Order of two Bloch levels at Γ in a simple cubic lattice with space group Pm3̄n

A particle in the infinite continuum has H = −∇² + V, with

V = C₁ − C₂
C₁ = cos 2x cos y − cos 2x cos z + cyclic
C₂ = cos 3x cos y + cos 3x cos z + cyclic

Lengths are in units of a/2π and energies of (2πħ/a)²/2m, for a cube of side a. Reciprocal vectors G = (h, j, l) have integer entries, and |G|² = h² + j² + l².

At Bloch vector k = (0, 0, 0), sector A is even under (x, y, z) → (x, −y, z), and odd under (−x, y, z) and (x + π, −z + π, −y + π). Sector B is even under (−x, y, z), and odd under (−y + π, −x + π, z + π) and (x + π, −z + π, −y + π). Bound their lowest levels, E_A and E_B, and Δ = E_B − E_A. “+ cyclic” adds the two images, under x → y → z → x, of all the terms before it in its sum.

Bounds are rounded outwards (lower ones down, upper ones up), and each term in a sum's upper bound is rounded up. Percentages, and bounds on Δ for this V, come from the printed numbers.

Term by term V ≥ −(1×6 + 1×6) = −12, and subdividing the cell proves V ≥ v = −6.01.

Sector A has symmetrized waves of kinetic energy 1, 2, 3, …, of which nine are needed.

function | kinetic energy t | mean square
f₁ = sin x | 1 | 1/2
f₂ = sin x cos y − sin x cos z | 2 | 1/2
f₃ = sin 2x cos y + sin 2x cos z | 5 | 1/2
f₄ = sin x cos 2y cos z − sin x cos y cos 2z | 6 | 1/4
f₅ = sin 2x cos 2y − sin 2x cos 2z | 8 | 1/2
f₆ = sin 3x cos y − sin 3x cos z | 10 | 1/2
f₇ = sin x cos 3y cos z + sin x cos y cos 3z | 11 | 1/4
f₈ = sin 2x cos 3y + sin 2x cos 3z | 13 | 1/2
f₉ = sin 4x cos y + sin 4x cos z | 17 | 1/2

C₁f₁ = −(1/2) f₂ + f₄ − (1/2) f₅ + (1/2) f₆
C₂f₁ = −(1/2) f₃ + f₇ + (1/2) f₈ + (1/2) f₉
Vf₁ = −0.5 f₂ + 0.5 f₃ + f₄ − 0.5 f₅ + 0.5 f₆ − f₇ − 0.5 f₈ − 0.5 f₉

So f₁ has energy θ = 1, and squared couplings (after normalization) w₂ = 0.5² = 0.25, w₃ = 0.5² = 0.25, w₄ = 1²/2 = 0.5, w₅ = 0.5² = 0.25, w₆ = 0.5² = 0.25, w₇ = 1²/2 = 0.5, w₈ = 0.5² = 0.25 and w₉ = 0.5² = 0.25. W = V − v is nonnegative with mean 6.01 in f₁, so Cauchy–Schwarz gives W ≥ |Wf₁⟩⟨Wf₁|/⟨f₁, Wf₁⟩ (Aronszajn). This rank-one term lifts the lowest level of −∇² + v from −5.01 to at least E, for any E between that and the next level, −4.01, at which Σ w/(t + v − E) ≤ 6.01²/(E + 5.01) − 6.01. At E = −4.02 the left side is 0.25/0.01 + 0.25/3.01 + 0.5/4.01 + 0.25/6.01 + 0.25/8.01 + 0.5/9.01 + 0.25/11.01 + 0.25/15.01 ≤ 25.000 + 0.084 + 0.125 + 0.042 + 0.032 + 0.056 + 0.023 + 0.017 = 25.379 and the right is at least 30.474, so E_A ≥ −4.02. V averages 0 in f₂, so f₁ + u f₂ has energy (1 − u + 2 u²)/(1 + u²), and u = 0.41 gives E_A ≤ 0.80.

Sector B starts at t = 1, 3, 5, …, of which seven are needed.

function | t | mean square
g₁ = cos x + cos y + cos z | 1 | 3/2
g₂ = cos 2x cos y + cos 2x cos z + cyclic | 5 | 3/2
g₃ = cos 3x + cos 3y + cos 3z | 9 | 3/2
g₄ = cos 3x cos y − cos 3x cos z + cyclic | 10 | 3/2
g₅ = cos 3x cos y cos z + cyclic | 11 | 3/8
g₆ = cos 3x cos 2y + cos 3x cos 2z + cyclic | 13 | 3/2
g₇ = cos 4x cos y + cos 4x cos z + cyclic | 17 | 3/2

C₁g₁ = (1/2) g₄
C₂g₁ = (1/2) g₂ + g₃ + 2 g₅ + (1/2) g₆ + (1/2) g₇
Vg₁ = −0.5 g₂ − g₃ + 0.5 g₄ − 2 g₅ − 0.5 g₆ − 0.5 g₇

Here θ = 1, and w₂ = 0.5² = 0.25, w₃ = 1² = 1, w₄ = 0.5² = 0.25, w₅ = 2²/4 = 1, w₆ = 0.5² = 0.25 and w₇ = 0.5² = 0.25. Now W has mean 6.01, and E = −3.02 lies between −5.01 and −3.01. The sum is 0.25/2.01 + 1/6.01 + 0.25/7.01 + 1/8.01 + 0.25/10.01 + 0.25/14.01 ≤ 0.125 + 0.167 + 0.036 + 0.125 + 0.025 + 0.018 = 0.496, against 6.01²/1.99 − 6.01 ≥ 12.14, so E_B ≥ −3.02. V averages 0 in g₃, so g₁ + u g₃ has energy (1 − 2 u + 9 u²)/(1 + u²), and u = 0.12 gives E_B ≤ 0.88.

So far −3.82 ≤ Δ ≤ 4.9, which leaves the order open. Now let P project on a sector's n functions of least kinetic energy, listed above or not. Ritz's upper bound ignores the rest. Schur's lower bound keeps the couplings to them, but lowers V to −6.01 among them. Aronszajn's lowers W = V + 6.01 ≥ 0 to WP(PWP)⁻¹PW, and also bounds the second level, which Temple's inequality needs.

sector | n | Ritz (upper) | Schur | Aronszajn | Temple | (upper − best lower)/splitting | time
A | 1 | 1.00 | −4.07 | −4.02 | no bound | 4429% | 3 ms
A | 3 | 0.71 | −1.25 | −1.13 | no bound | 1623% | 3 ms
A | 7 | 0.58 | 0.34 | 0.36 | −1.29 | 194% | 3 ms
A | 16 | 0.496 | 0.471 | 0.471 | 0.181 | 22% | 3 ms
A | 37 | 0.48076 | 0.47989 | 0.47990 | 0.45853 | 0.76% | 6 ms
A | 83 | 0.480092 | 0.480077 | 0.480077 | 0.479438 | 0.013% | 16 ms
A | 185 | 0.48007957 | 0.48007954 | 0.48007954 | 0.48007804 | 2.6×10⁻⁵% | 59 ms
B | 1 | 1.00 | −3.02 | −3.02 | no bound | 3547% | 4 ms
B | 3 | 0.93 | 0.18 | 0.26 | −3.27 | 591% | 4 ms
B | 7 | 0.67 | 0.54 | 0.55 | 0.07 | 106% | 5 ms
B | 16 | 0.5958 | 0.5929 | 0.5930 | 0.5543 | 2.5% | 5 ms
B | 37 | 0.593469 | 0.593426 | 0.593426 | 0.592318 | 0.038% | 7 ms
B | 82 | 0.59343045 | 0.59343029 | 0.59343029 | 0.59342311 | 0.00014% | 14 ms

Hence 0.11335072 ≤ Δ ≤ 0.11335091, and A is lower. Among all the levels at this k (uncertified), E_A is shared by bands 4 to 6 and E_B is band 7.

First-order perturbation theory gives Δ = 0, missing the splitting. Second order gives 1 − 0.25/1 − 0.25/4 − 0.5/5 − 0.25/7 − 0.25/9 − 0.5/10 − 0.25/12 − 0.25/16 ≈ 0.4375 for A, which is provably too low, by about 38% of |Δ|. For B it gives 1 − 0.25/4 − 1/8 − 0.25/9 − 1/10 − 0.25/12 − 0.25/16 ≈ 0.6483, which is provably too high, by about 48% of |Δ|.

With λV in place of V, the two unrounded second-order sums predict Δ ≈ 0.2107 λ².

λ | predicted | certified Δ
−1 | 0.211 | [0.540, 0.541]
0.25 | 0.0132 | [0.0112, 0.0113]
0.5 | 0.0527 | [0.0395, 0.0396]
1 | 0.211 | [0.113, 0.114]
2 | 0.843 | [−0.154, −0.153]
4 | 3.37 | [−2.89, −2.88]

By continuity the two levels cross between λ = 1 and 2.